Temple and Schur bounds for Mn₄ as a triangle with a dangling site

Sites 1, 2, 4 are Mn³⁺ (s = 2); site 3 is Mn⁴⁺ (s = 3/2). H = Σ J Sᵢ·Sⱼ over 4 bonds (model values, cm⁻¹):
J = 45 on 2–3
J = 35 on 1–3
J = 20 on 3–4
J = 12 on 1–2
Bound E(S), the lowest energy of total spin S, and find the ground state's spin.

Bounds are rounded outwards (lower ones down, upper ones up), and the squared elements w and the terms of Schur's sum are rounded up. Errors and differences come from the printed numbers.

With S(…) summing spins, H is H₀ = 12 S₁·S₂ + 35 S(1,2,4)·S₃ plus V = 10 S₂·S₃ − 15 S₃·S₄. If S(1,2) and S(1,2,4) have spins a and b, H₀ has Kambe's levels ε = 6 a(a+1) − 17.5 b(b+1) + 17.5 S(S+1) − 137.625. Piece by piece,
  10 S₂·S₃ ≥ −10×(3/2)×(2 + 1) = −45
  −15 S₃·S₄ ≥ −15×(3/2)×2 = −45
So V ≥ −45 − 45 = −90.

By Weyl, a sector's nth level is at least its nth ε − 90; ρ is this bound for n = 2. Its first Kambe state has ⟨H⟩ = η ≥ E, where each bond of V adds J × projection factors × the dot product of the groups it joins. V's squared elements w to other states follow from 6j symbols, and only nonzero ones are listed. Temple gives E ≥ η − Σw/(ρ − η) if η < ρ. The Schur complement gives E ≥ L if L < ρ and Σ w/(ε − 90 − L) ≤ η − L.

S = 9/2, 10 multiplets: (a, b) = (4, 6) at ε = −319.5, (3, 5) at −157.5, (4, 5) at −109.5, (2, 4) at −18.5, …
  η = −319.5 + 10×(1/3)×(−21/2) − 15×(1/3)×(−21/2) = −302, and ρ = −247.5.
  To (3, 5) at −157.5: w = 10²×117/88 < 132.96
  To (4, 5) at −109.5: w = (10 + 2×15)²×39/88 < 709.1
  Temple: E ≥ −302 − 842.06/54.5 ≥ −317.46.
  Schur: L = −310.5 works, as 132.96/63 + 709.1/111 ≤ 2.1105 + 6.3883 = 8.4988 ≤ 8.5.

S = 7/2, 14 multiplets: (a, b) = (3, 5) at ε = −315, (4, 5) at −267, (2, 4) at −176, (3, 4) at −140, …
  η = −315 + 10×(3/10)×(−9) − 15×(2/5)×(−9) = −288, and ρ = −357.
  To (4, 5) at −267: w = 10²×27/100 = 27
  To (2, 4) at −176: w = 10²×11/5 = 220
  To (3, 4) at −140: w = (10 + 2×15)²×77/200 = 616
  To (4, 4) at −92: w = 10²×1/200 = 0.5
  Temple fails, as η ≥ ρ.
  Schur: L = −357.44 works, as 27/0.44 + 220/91.44 + 616/127.44 + 0.5/175.44 ≤ 61.364 + 2.406 + 4.834 + 0.003 = 68.607 ≤ 69.44.

S = 5/2, 15 multiplets: (a, b) = (2, 4) at ε = −298.5, (3, 4) at −262.5, (4, 4) at −214.5, (1, 3) at −182.5, …
  η = −298.5 + 10×(1/4)×(−15/2) − 15×(1/2)×(−15/2) = −261, and ρ = −352.5.
  To (3, 4) at −262.5: w = 10²×45/56 < 80.36
  To (1, 3) at −182.5: w = 10²×81/32 < 253.2
  To (2, 3) at −158.5: w = (10 + 2×15)²×135/448 < 482.2
  To (3, 3) at −122.5: w = 10²×9/392 < 2.296
  Temple fails, as η ≥ ρ.
  Schur: L = −353.45 works, as 80.36/0.95 + 253.2/80.95 + 482.2/104.95 + 2.296/140.95 ≤ 84.59 + 3.128 + 4.595 + 0.017 = 92.33 ≤ 92.45.

S = 3/2, 13 multiplets: (a, b) = (1, 3) at ε = −270, (2, 3) at −246, (3, 3) at −210, (0, 2) at −177, …
  η = −270 + 10×(1/6)×(−6) − 15×(2/3)×(−6) = −220, and ρ = −336.
  To (2, 3) at −246: w = 10²×21/10 = 210
  To (0, 2) at −177: w = 10²×21/10 = 210
  To (1, 2) at −165: w = (10 + 2×15)²×7/40 = 280
  To (2, 2) at −141: w = 10²×21/200 = 10.5
  Temple fails, as η ≥ ρ.
  Schur: L = −337.89 works, as 210/1.89 + 210/70.89 + 280/82.89 + 10.5/106.89 ≤ 111.112 + 2.963 + 3.378 + 0.099 = 117.552 ≤ 117.89.

Diagonalization certifies −306.4981 ≤ E(9/2) ≤ −306.4980. Errors from that upper end, relative to η − E ≈ −302 + 306.498 = 4.498, with Schur and Ritz keeping the lowest Kambe states exactly:
  Weyl: ≥ −409.5 (2290%)
  Temple: ≥ −317.46 (244%)
  1 state: ≥ −310.5 (89%), ≤ −302 (100%)
  2 states: ≥ −309.22 (61%), ≤ −302.83 (82%)
  3 states: ≥ −306.550 (1.2%), ≤ −306.34 (3.5%)
  5 states: ≥ −306.528 (0.67%), ≤ −306.402 (2.1%)
  9 states: ≥ −306.4984 (<0.01%), ≤ −306.4969 (0.024%)
Second-order perturbation theory, −302 − 132.96/162 − 709.1/210 ≈ −306.20, is too high by 6.6% of η − E.

For other spins Weyl gives E(1/2) ≥ −319.5 from (0, 2), E(11/2) ≥ −217 from (4, 6), E(13/2) ≥ 10.5 from (4, 6), and no less for the rest. Schur improves that to E(1/2) ≥ −312.03. That leaves S = 1/2, 3/2, 5/2, 7/2 and 9/2 open. With every sector diagonalized, E(9/2) ≤ −306.498 and any other spin has E ≥ −294.127, so 9/2 is lowest, by at least 12.371 cm⁻¹.